Weighted clusters for the transverse-field Ising ferromagnet on a bond-depleted checkerboard lattice, J = (−1, −0.8), h = 2.5

Spins 1/2 with Pauli matrices X, Y, Z sit on an infinite checkerboard lattice with 1/3 of its bonds removed. Its 2D cell has four sites (A1 to A4), and A4(−1,0) is A4 shifted by (−1,0) cells. Each cell's eight bonds form two symmetry classes:
class 1, J₁ = −1: A1–A2, A1–A3, A2–A4, A3–A4 (making squares)
class 2, J₂ = −0.8: A1–A4(−1,0), A1–A4(0,1), A2–A3(−1,0), A2–A3(0,−1) (making chains)
H = Σ J ZᵢZⱼ − h Σ Xᵢ counts each bond once, with h = 2.5. Bound the ground-state energy per site, e.

Bounds are rounded outwards (lower ones down, upper ones up). Gaps and percentages come from the printed numbers.

Let z₁, z₂ be the means of ⟨ZZ⟩ over each class and x that of ⟨X⟩ over the sites. Then e = −z₁ − 0.8 z₂ − 2.5 x. A site's X term anticommutes with its half of its bonds, of norm 1.8. Their squares add, so e ≥ −√(2.5² + 1.8²) ≥ −3.0806.

Any state bounds e from above. These repeat a unit along the given cell vectors, perhaps with commuting or disjoint gates on top, so that interval arithmetic can evaluate them on the infinite lattice.
optimized unit | repeated by | e ≤
four unentangled spins | (1,0) (0,1) | −2.6680
four spins with 8 commuting gates exp(−iθSᶻSᶻ), one a bond, in local axes | (1,0) (0,1) | −2.7047
one 16-site cluster | (2,0) (1,−2) | −2.6996
one 16-site cluster joined by four 4-site gates | (2,0) (1,−2) | −2.7097

For Anderson's cluster bound, spread one cell's total couplings, −4 for z₁, −3.2 for z₂ and −10 for x, over the matching terms in a cluster, to make an operator W. Averaged over its symmetry copies, ⟨W⟩ = 4e in the ground state, so e ≥ λ/4 for its lowest eigenvalue λ. The weights can be tuned, and other terms added with weights that cancel over equivalent places, since neither changes that average. These are five of 35 clusters tried with tuned weights, each the best trade-off of bound and simplicity in its size range, except III, picked as a weaker contrast:
I, A1 with its four neighbours and one further site: A1, A2, A3, A4, A4(−1,0), A4(0,1)
II, a class-1 bond with its six neighbours: A1, A2, A3(−1,0), A4(−1,0), A3, A4, A3(0,−1), A4(0,1)
III, an octagon: A1, A2, A3(−1,0), A1(−1,0), A4(−1,1), A3(−1,1), A2(0,1), A4(0,1)
IV, A1 with its four neighbours and five further sites: A1, A2, A3, A4, A4(−1,0), A4(0,1), A2(0,1), A3(−1,0), A2(1,0), A3(0,−1)
V, a class-1 square with its eight neighbours: A1, A2, A4, A3, A1(1,0), A1(0,−1), A2(1,0), A2(0,1), A3(−1,0), A3(0,−1), A4(−1,0), A4(0,1)

The table has certified lower bounds on e, with the number of free weights in brackets. The gap is from a row's best bound to the best trial state's energy, relative to that energy's magnitude, 2.7097.
cluster | sites | bonds by class | equal weights | tuned weights | added pair terms | added three-site terms | gap | seconds
I | 6 | 4+2 | −2.8794 | −2.7901 (4) | −2.7873 (9) | −2.7873 (21) | 2.9% | 0.2
II | 8 | 5+4 | −2.8509 | −2.7652 (7) | −2.7587 (24) | −2.7587 (93) | 1.8% | 1
III | 8 | 4+4 | −2.8424 | −2.8424 (1) | none free | −2.8424 (3) | 4.9% | <0.1
IV | 10 | 6+6 | −2.8430 | −2.7522 (9) | −2.7430 (47) | not run | 1.2% | 4
V | 12 | 8+8 | −2.8091 | −2.7422 (2) | −2.7402 (4) | not run | 1.1% | 2
On V, tuned weights close 67% of the gap from −2.8091 and added pair terms 2.0%. The 6 sites of I beat the 8 of III by 0.0551.

Number the sites of V from 1 to 12. Each row's terms share its weight evenly.
for | terms | equal weight | mean in a ground state of that W | tuned weight
z₁ | 1–2, 1–4, 2–3, 3–4 | −2 | 0.538 | −3.8
z₁ | 5–7, 6–10, 8–12, 9–11 | −2 | 0.387 | −0.2
z₂ | 1–11, 1–12, 2–9, 2–10, 3–5, 3–6, 4–7, 4–8 | −3.2 | 0.396 | −3.2
x | 1, 2, 3, 4 | −10/3 | 0.706 | −8.1
x | 5, 6, 7, 8, 9, 10, 11, 12 | −20/3 | 0.865 | −1.9
Equal weights let x be 0.706 on site 1 but 0.865 on the equivalent site 5. Tuning gives these two terms the weights −2.0 and −0.24, and both means become 0.812 in a mixture of the tuned W's lowest states. With these rounded weights, interval Cholesky factorization proves W ≥ −10.9688, so e ≥ −2.7422.

That optimum still tells apart operators that the lattice makes equivalent. Added terms equalize the set below, the best of up to four tried, using one of the two further free weights.
added terms | mean beforehand | weight
Y₁Y₂, Y₁Y₄, Y₂Y₃, Y₃Y₄ | −0.151 | −0.4
Y₅Y₇, Y₆Y₁₀, Y₈Y₁₂, Y₉Y₁₁ | −0.122 | 0.4
The five earlier weights are now −4.5, 0.5, −3.2, −9, −1. With this rounding, W ≥ −10.9618, so e ≥ −2.7405, a gain of 0.0017. The table's −2.7402 comes from a separate certificate, with all four free weights tuned to seven decimals.

The best lower bound is the table's entry for V with added pair terms, whose certificate isn't printed. So −2.7402 ≤ e ≤ −2.7097, which is 0.0417 to 0.0722 below the unentangled state's −2.6680. Quantum Monte Carlo on 1024 sites at temperature 1/10 gives an uncertified −2.7111 ± 0.0007, 95% of the way from the lower bound to the upper.
uncertified mean | optimum of cluster V | best trial state | difference × coefficient in e
z₁ | 0.3987 | 0.4490 | −0.0503
z₂ | 0.3862 | 0.4274 | −0.0330
x | 0.8130 | 0.7675 | 0.1138
The last column adds up to 0.0305, which is cluster V's gap.

Retuning cluster IV, without added terms, at other values of h gives these bounds, beside its uncertified means:
h | e ≥ | z₁ | z₂ | x
1 | −1.9402 | 0.92 | 0.92 | 0.28
1.5 | −2.1202 | 0.81 | 0.81 | 0.44
2 | −2.3870 | 0.62 | 0.62 | 0.63
3 | −3.1843 | 0.27 | 0.26 | 0.90
3.5 | −3.6464 | 0.20 | 0.19 | 0.94
4.5 | −4.6053 | 0.13 | 0.13 | 0.97
Used as a trial state at another h, the original ground state has energy e + (−x)(h − 2.5), which can't be below that row's bound. Since e ≤ −2.7097, h = 3.5 gives x ≤ (−3.6464 + 2.7097)/(−1) ≤ 0.937 and h = 2 gives x ≥ (−2.3870 + 2.7097)/0.5 ≥ 0.645.